The best order of 5 unequal ions on a ring

5 classical particles move on a circle of radius 1: 1 of kind A (charge q = 1), 2 of kind B (charge q = 6) and 2 of kind C (charge q = 9). A pair at chord distance r adds qq′/r. Find the order in the ground state, and enclose its energy E₀.

Bounds, including the cost of other orders, are rounded outwards (lower ones down, upper ones up), and the closest rival's energy down and its slack up. Percentages come from the printed bounds.

Clusters first. Each pair is best off diametrically opposite, which gives AB 2 × 3, AC 2 × 4.5, BB 1 × 18, BC 4 × 27, CC 1 × 40.5. So E₀ ≥ 181.5. The sum of a triple's three such pair energies has the minimum (certified as below) ABB 26.110 (×1), ABC 37.140 (×4), ACC 52.820 (×1), BBC 82.851 (×2), BCC 108.713 (×2). Each pair lies in 3 triples, and dividing the total by 3 gives E₀ ≥ 203.53. The 5 clusters of 4, divided by 3, give 221.76.

In a fixed cyclic order a pair's angle θ stays between 0 and 2π, and with r = 2 sin(θ/2) its energy has a second derivative of at least (1/8)qq′. Under shifts δ with Σqδ = 0, the pairs' Taylor terms ½ × (1/8)qq′(δ − δ′)² add up to (31/16)Σqδ², as Σq = 31. So trial angles with net torques G (per radian) bound their whole order by E ≥ E_trial − Σ (4/31)G²/q. Take ACBBC at 0, 57, 143, 217, 303 degrees. For each later particle, a row gives the distance, the pair energy and the torque on that particle, each calculated from the angles.
A₁ | 0.954, 9.4308, 8.6847 | 1.897, 3.1635, 0.5292 | 1.897, 3.1635, −0.5292 | 0.954, 9.4308, −8.6847
C₂ | 1.364, 39.5895, 21.2273 | 1.97, 27.4165, 2.4171 | 1.677, 48.2907, −15.6802
B₃ | 1.204, 29.9095, 19.8456 | 1.97, 27.4165, 2.4171
B₄ | 1.364, 39.5895, 21.2273
particle | G | slack
A₁ | 0 | 0
C₂ | 0.7205 | 0.0074
B₃ | −0.5062 | 0.0055
B₄ | 0.5062 | 0.0055
C₅ | −0.7205 | 0.0074
The rows' pair energies sum to 25.1886 + 115.2967 + 57.326 + 39.5895. The minimum for ACBBC is therefore in [237.375, 237.401].

trial for ACBBC | lower | upper | gap/E₀
equal spacing | 225 | 244 | 8.0%
equilibrium rounded to 5° | 235.8 | 237.9 | 0.88%
equilibrium rounded to 1° | 237.375 | 237.401 | 0.011%
equilibrium rounded to 0.1° | 237.39460 | 237.39493 | 0.00014%
Measured from the final upper bound, the cluster bounds leave 24%, 14% and 6.6%.

The closest rival, ABCBC, taken at 0, 47, 133, 219, 304, has the torques −0.141, 0.515, −0.532, −0.512, 0.671, so it can't go below its energy less its slack, 237.511 − 0.025 = 237.486. Certifying all 4 orders (up to rotation and reflection) at their equilibria, in interval arithmetic, took under 0.01 s.
rank | order | spacings, each to the nearest degree | E, at least
1 | ACBBC | 57, 85, 74, 85, 57 | 237.39484
2 | ABCBC | 47, 85, 86, 86, 56 | 237.504
3 | ABBCC | 47, 74, 86, 98, 56 | 237.676
4 | ABCCB | 46, 85, 98, 85, 46 | 237.879
The first equilibrium's energy is at most 237.39485. So 237.39484 ≤ E₀ ≤ 237.39485, and the ground state is ACBBC. Any inequivalent order costs at least 0.10 more, about 0.042% of E₀.